Order of two Bloch levels at A in a tetragonal lattice with space group P4/nmm

A particle in the infinite continuum has H = −∇² + V, with

V = 0.2 C₁ + 0.2 C₂
C₁ = sin x sin z + sin y sin z
C₂ = sin x sin 2z + sin y sin 2z

The coordinates are the phases bᵢ·r of the cell's reciprocal basis, so ∇² = ∂x² + ∂y² + 0.75∂z², with energies in units of ħ²b₁²/2m. Reciprocal vectors G = (h, j, l) have integer entries, and |G|² = h² + j² + 0.75l².

At Bloch vector k = (1/2, 1/2, 1/2), sector A is even under (x, y, z) → (y + π, x + π, −z), and odd under (x, −y + π, z). Sector B is odd under (x, −y + π, z) and (y + π, x + π, −z). Bound their lowest levels, E_A and E_B, and Δ = E_B − E_A.

Bounds are rounded outwards (lower ones down, upper ones up), and each term in a sum's upper bound is rounded up. Percentages, and bounds on Δ for this V, come from the printed numbers.

Term by term V ≥ −(0.2×2 + 0.2×2) = −0.8, and subdividing the cell proves V ≥ v = −0.705.

Sector A has symmetrized waves of kinetic energy 0.6875, 2.1875, 2.6875, …, of which four are needed.

function | kinetic energy t | mean square
f₁ = cos(x/2 + y/2) sin(z/2) + sin(x/2 − y/2) sin(z/2) | 0.6875 | 1/2
f₂ = [sin(3x/2 + y/2) − cos(3x/2 − y/2) + sin(x/2 + 3y/2) + cos(x/2 − 3y/2)] cos(z/2) | 2.6875 | 1
f₃ = [sin(3x/2 + y/2) − cos(3x/2 − y/2) + sin(x/2 + 3y/2) + cos(x/2 − 3y/2)] cos(3z/2) | 4.1875 | 1
f₄ = [sin(3x/2 + y/2) − cos(3x/2 − y/2) + sin(x/2 + 3y/2) + cos(x/2 − 3y/2)] cos(5z/2) | 7.1875 | 1

C₁f₁ = (1/4) f₂ − (1/4) f₃
C₂f₁ = (1/4) f₃ − (1/4) f₄
Vf₁ = 0.05 f₂ − 0.05 f₄

So f₁ has energy θ = 0.6875, and squared couplings (after normalization) w₂ = 0.05²×2 = 0.005 and w₄ = 0.05²×2 = 0.005. Orthogonal to f₁, H ≥ t + v ≥ 2.1875 − 0.705 = 1.4825. By the Schur complement, any E below 1.4825 with Σ w/(t + v − E) ≤ θ − E is a lower bound. At E = 0.6827 the sum is 0.005/1.2998 + 0.005/5.7998 ≤ 0.00385 + 0.00087 = 0.00472, and θ − E = 0.0048, so E_A ≥ 0.6827. Temple's inequality, with variance Σw = 0.01 and the second level at least 1.4825, gives 0.6875 − 0.01/0.795 ≥ 0.6749. V averages 0 in f₂, so f₁ + u f₂ has energy (0.6875 + 0.2 u + 5.375 u²)/(1 + 2 u²), and u = −0.025 gives E_A ≤ 0.6851.

Sector B starts at t = 0.6875, 2.1875, 2.6875, …, of which four are needed.

function | t | mean square
g₁ = cos(x/2 + y/2) cos(z/2) + sin(x/2 − y/2) cos(z/2) | 0.6875 | 1/2
g₂ = [sin(3x/2 + y/2) − cos(3x/2 − y/2) + sin(x/2 + 3y/2) + cos(x/2 − 3y/2)] sin(z/2) | 2.6875 | 1
g₃ = [sin(3x/2 + y/2) − cos(3x/2 − y/2) + sin(x/2 + 3y/2) + cos(x/2 − 3y/2)] sin(3z/2) | 4.1875 | 1
g₄ = [sin(3x/2 + y/2) − cos(3x/2 − y/2) + sin(x/2 + 3y/2) + cos(x/2 − 3y/2)] sin(5z/2) | 7.1875 | 1

C₁g₁ = (1/4) g₂ + (1/4) g₃
C₂g₁ = (1/4) g₃ + (1/4) g₄
Vg₁ = 0.05 g₂ + 0.1 g₃ + 0.05 g₄

Here θ = 0.6875, and w₂ = 0.05²×2 = 0.005, w₃ = 0.1²×2 = 0.02 and w₄ = 0.05²×2 = 0.005. E must stay below 2.1875 − 0.705 = 1.4825. At E = 0.675 the sum is 0.005/1.3075 + 0.02/2.8075 + 0.005/5.8075 ≤ 0.0039 + 0.0072 + 0.0009 = 0.0120, and θ − E = 0.0125, so E_B ≥ 0.675. Temple's inequality, with variance Σw = 0.03, gives 0.6875 − 0.03/0.795 ≥ 0.649. V averages 0 in g₃, so g₁ + u g₃ has energy (0.6875 + 0.4 u + 8.375 u²)/(1 + 2 u²), and u = −0.029 gives E_B ≤ 0.682.

So far −0.0101 ≤ Δ ≤ −0.0007, which already puts B lower. Now let P project on a sector's n functions of least kinetic energy, listed above or not. Ritz's upper bound ignores the rest. Schur's lower bound keeps the couplings to them, but lowers V to −0.705 among them. Aronszajn's lowers W = V + 0.705 ≥ 0 to WP(PWP)⁻¹PW, and also bounds the second level, which Temple's inequality needs.

sector | n | Ritz (upper) | Schur | Aronszajn | Temple | (upper − best lower)/splitting | time
A | 1 | 0.6875 | 0.6827 | 0.6828 | 0.6749 | 82% | 4 ms
A | 4 | 0.68499 | 0.68409 | 0.68410 | 0.68148 | 16% | 5 ms
A | 9 | 0.68498 | 0.68409 | 0.68410 | 0.68149 | 15% | 5 ms
A | 21 | 0.68419072 | 0.68419014 | 0.68419014 | 0.68418621 | 0.010% | 6 ms
A | 48 | 0.68419023 | 0.68419017 | 0.68419017 | 0.68418959 | 0.0011% | 9 ms
B | 1 | 0.688 | 0.675 | 0.675 | 0.649 | 228% | 4 ms
B | 4 | 0.6851 | 0.6769 | 0.6771 | 0.6683 | 140% | 4 ms
B | 9 | 0.67927 | 0.67838 | 0.67839 | 0.67585 | 15% | 4 ms
B | 21 | 0.6784824 | 0.6784786 | 0.6784786 | 0.6784539 | 0.067% | 5 ms
B | 48 | 0.67847888 | 0.67847882 | 0.67847882 | 0.67847826 | 0.0011% | 7 ms

Hence −0.00571141 ≤ Δ ≤ −0.00571129, and B is lower. Among all the levels at this k (uncertified), E_A is shared by bands 5 and 6 and E_B is shared by bands 3 and 4.

First-order perturbation theory gives Δ = 0, missing the splitting. Second order gives 0.6875 − 0.005/2 − 0.005/6.5 ≈ 0.6842308 for A, which is provably too high, by about 0.71% of |Δ|. For B it gives 0.6875 − 0.005/2 − 0.02/3.5 − 0.005/6.5 ≈ 0.6785165, which is provably too high, by about 0.66% of |Δ|.

By Hellmann–Feynman, ⟨C⟩ is a level's slope in that term's amplitude. Every term has mean 0 in f₁ and g₁. The means in the converged states are uncertified.

term | mean in state A | in state B
C₁ | −0.03 | −0.05
C₂ | −0.01 | −0.04

Removing any one term leaves a proved |Δ| ≤ 0.000001.